A strict-correlation bound on the ground state of four electrons hopping on 8 sites of a honeycomb lattice

A finite lattice model has four spin-polarized electrons, at most one per site. Along two unit vectors at 60°, the sites are A (1,0), B (2,0), C (4,0), D (0,1), E (2,1), F (3,1), G (1,2), H (3,2):

   A B   C
  D   E F
     G   H

The gate-screened pair energy 100(1/r − 1/√(r² + 9)) is rounded to w = 68, 29, 22, 13, 10, 7, 6 at squared distances r² = 1, 3, 4, 7, 9, 12, 13. A uniform field, adding 7 per unit of the first coordinate, gives the rounded site energies v = A 7, B 14, C 28, D 0, E 14, F 21, G 7, H 21. With n_i counting the particles on site i, the Hamiltonian is Ĥ = T + Σ v_i n_i + W, where W is the total repulsion and T hops with amplitude −t = −3 along the bonds AB, AD, BE, CF, EF, EG, FH. E₀ is its lowest eigenvalue.

Bounds are rounded outwards (lower ones down, upper ones up). Gaps come from the printed numbers.

The pair energies are
   B  C  D  E  F  G  H
A 68 10 68 29 13 22  7
B    22 29 68 29 29 13
C        6 29 68 13 29
D          22 10 29  6
E             68 68 29
F                29 68
G                   22

Upper bounds. Without hopping, the best configuration (list of occupied sites) is CDGH, with repulsion 6 + 13 + 29 + 29 + 6 + 22 = 105 and site energy 56, so E₀ ≤ 161. A trial vector from diagonalizing 70 states gives E₀ ≤ 158.831, with ⟨n⟩ = A 0.18, B 0.003, C 1.00, D 0.82, E 0.02, F 0.01, G 0.98, H 1.00 (rounding makes them total 4.01). Gaps are relative to the 2.169 that hopping gains.

Lower bounds. For any potential u, Ĥ = (T + Σ (v_i + u_i) n_i) + (W − Σ u_i n_i). The first part describes free fermions, and is at least the sum of its lowest filled levels, which are rounded down here. The second is classical, and is at least its minimum over the 70 configurations.
1. Take u = 0. The filled levels sum to −1.189 + 5.548 + 7.000 + 12.168 = 23.527. The classical minimum is 103, at ACGH. So E₀ ≥ 126.527 (gap 1489%).
2. Take u = −v, which leaves bare hopping. The filled levels sum to −6.223 − 4.243 − 2.505 + 0.000 = −12.971. The classical minimum is 105 + 56 = 161, at CDGH. So E₀ ≥ 148.029 (gap 498%).
3. Take the mean field of the trial occupations, Σ_{j≠i} w_ij ⟨n_j⟩, rounded and shifted: u = (45, 51, 0, 3, 99, 126, 14, 8). The filled levels sum to 2.816 + 20.901 + 27.918 + 28.929 = 80.564. The classical minimum is 214 − 278 = −64, at AEFH. So E₀ ≥ 16.564 (gap 6559%).
4. Maximize over u, which is Kohn–Sham theory with the strictly correlated functional, and round: u = (21.12, 18.94, 0, 23.12, 34.94, 38.06, 18.94, 7). The filled levels sum to 21.554 + 25.522 + 27.424 + 28.000 = 102.500. The classical minimum is 103 − 47.06 = 55.94, at ACGH (tied with BCDH, BDFG, CDEH and CDGH). So E₀ ≥ 158.440 (gap 18%).

Before u is rounded, mixtures of the free ground states and of the classical minima share one density, A 0.22, B 0.02, C 0.98, D 0.78, E 0.02, F 0.02, G 0.97, H 0.98 (uncertified; rounding makes them total 3.99). The gap of 0.391 has two sources: the trial vector lies 0.202 above step 4's sum of levels and 0.189 above its classical minimum. Eight of the vector's likeliest configurations are
configuration | repulsion W | Σu | W − Σu above its minimum | probability
CDGH | 6 + 13 + 29 + 29 + 6 + 22 = 105 | 49.06 | 0 | 0.796
ACGH | 10 + 22 + 7 + 13 + 29 + 22 = 103 | 47.06 | 0 | 0.179
CDEH | 6 + 29 + 29 + 22 + 6 + 29 = 121 | 65.06 | 0 | 0.014
CDFG | 6 + 68 + 13 + 10 + 29 + 29 = 155 | 80.12 | 18.94 | 0.0028
DFGH | 10 + 29 + 6 + 29 + 68 + 22 = 164 | 87.12 | 20.94 | 0.0026
BCDH | 22 + 29 + 13 + 6 + 29 + 6 = 105 | 49.06 | 0 | 0.0019
ACEH | 10 + 29 + 7 + 29 + 29 + 29 = 133 | 63.06 | 14 | 0.0014
BCGH | 22 + 29 + 13 + 13 + 29 + 22 = 128 | 44.88 | 27.18 | 0.0011

Changing the hopping, with u optimized anew and each gap relative to that hopping's gain:
t | E₀ ≥, with u = 0 | E₀ ≥, best u | E₀ ≤ | gap
1 | 129.8 | 160.6997 | 160.7243 | 8.9%
3 | 126.5 | 158.440 | 158.831 | 18%
5 | 121.9 | 154.43 | 155.77 | 26%
15 | 83.4 | 121.10 | 130.49 | 31%
50 | −66.6 | −20.90 | −1.80 | 12%
100 | −282.5 | −234.71 | −211.44 | 6.2%